Relaxation rate of a birth–death process with cooperatively repressed production

A count n = 0, 1, 2, … rises by one at rate b(n) = n(n − 1) + 100/(n² + 1) (pairwise autocatalysis + cooperatively repressed production) and falls by one at rate d(n) = 0.1n(n − 1)(n − 2) + 16 min(n, 1) (three-body loss + service). Bound the generator's gap Δ, with no cut-off on n.

Bounds are rounded outwards (lower ones down, upper ones up), and the constant B in Hardy's inequality is rounded up. Percentages come from the printed bounds.

For any observable f, the differences f(n+1) − f(n) decay under a tridiagonal matrix whose row n is −d(n), a(n) = b(n) + d(n+1), −b(n+1). Constants drop out, so its lowest level is Δ. A positive trial vector with successive ratios v(n) gives Chen's Barta-type bound Δ ≥ inf κ(n), κ = a(n) − d(n)/v(n−1) − b(n+1)v(n).
With v = 1, κ = (3n⁶ − 17n⁵ − 37n⁴ − 63n³ − 40n² + 1954n + 1000)/[10(n² + 1)(n² + 2n + 2)] for n ≥ 1, and runs 66, 28, 6.6, −7/85, −2.36, −2.86, −85/37, −61/65, …. Its least value is at n = 5, and gives no bound.

From π(n+1)/π(n) = b(n)/d(n+1), the equilibrium π runs 0.0057, 0.035, 0.11, 0.15, 0.13, 0.10, 0.088, 0.078, 0.069, 0.060, 0.050, 0.040, 0.030, 0.021, 0.014, 0.0088, 0.0053, 0.0030, …, with median 5. Hardy's inequality gives Δ ≥ 1/(4B), where B is the largest product of a tail's probability and the resistance Σ1/(πb) between it and the median. From the unrounded π, the largest on each side are 0.299 × 0.864 for n ≤ 3 and 0.304 × 1.04 for n ≥ 8. So Δ ≥ 1/(4 × 0.317) ≥ 0.788.

To force κ ≥ x, take p(n) = b(n+1)v(n) from the pivots p(n) = a(n) − x − b(n)d(n)/p(n−1). Long values of b, d and a are shown to five digits, but used unrounded:
n | b | d | a | p at x = 2.53, rounded down | at 2.54, up
0 | 100 | 0 | 116 | 113.47 | 113.46
1 | 50 | 16 | 66 | 56.419 | 56.41
2 | 22 | 16 | 38.6 | 29.83 | 29.82
3 | 16 | 16.6 | 34.4 | 22.966 | 22.954
4 | 304/17 | 18.4 | 678/17 | 23.025 | 23.008
5 | 310/13 | 22 | 674/13 | 26.531 | 26.505
6 | 1210/37 | 28 | 2579/37 | 32.659 | 32.616
7 | 44 | 37 | 93.6 | 41.221 | 41.146
8 | 748/13 | 49.6 | 8056/65 | 52.174 | 52.038
9 | 3002/41 | 66.4 | 6610/41 | 65.505 | 65.253
10 | 9190/101 | 88 | 205.99 | 81.223 | 80.742
11 | 6760/61 | 115 | 15788/61 | 99.385 | 98.441
12 | 3848/29 | 148 | 320.29 | 120.16 | 118.26
13 | 2662/17 | 187.6 | 33234/85 | 143.98 | 140.05
14 | 182.51 | 234.4 | 471.51 | 171.85 | 163.51
15 | 210.44 | 289 | 562.44 | 206.01 | 187.96
16 | 240.39 | 352 | 664.39 | 251.11 | 211.67
17 | 7898/29 | 424 | 777.94 | 315.55 | 229.87
18 | 3982/13 | 505.6 | 58741/65 | – | 227.45
19 | 342.28 | 597.4 | 1042.3 | – | 140.75
20 | 380.25 | 700 | 1194.2 | – | −699.4
As p(17) ≥ b(18), continue with v = 1. Then κ(18 + j) − 2.53 ≥ (30j⁶ + 3070j⁵ + 129877j⁴ + 2902408j³ + 36051185j² + 235232414j + 627091550)/[100(j² + 38j + 362)(j² + 36j + 325)] ≥ 0, so Δ ≥ 2.53. The pivot −699.4 shows that a finite block has a level at or below 2.54, so Δ ≤ 2.54.

The same two tests, with x optimized:
pivots kept | tail v | Δ ≥ | Δ ≤ | width over the best upper bound | seconds
4 | 1 | none | 15.9 | – | 0.2
7 | 1 | none | 5.71 | – | 0.2
11 | 1 | 1.21 | 3.11 | 75% | 0.2
15 | 1 | 2.462 | 2.613 | 5.9% | 0.2
19 | 1 | 2.5354 | 2.5432 | 0.31% | 0.2
22 | 1 | 2.53780 | 2.53840 | 0.024% | 0.2
26 | 1 | 2.53795 | 2.53797 | <0.001% | 0.2

So 2.53795 ≤ Δ ≤ 2.53797, a width of under 0.001% of the upper bound. Hardy reaches 31% of that bound. The test function n has ⟨b⟩/Var n ≈ 50.3/12.6, about 1.57 times that bound (uncertified).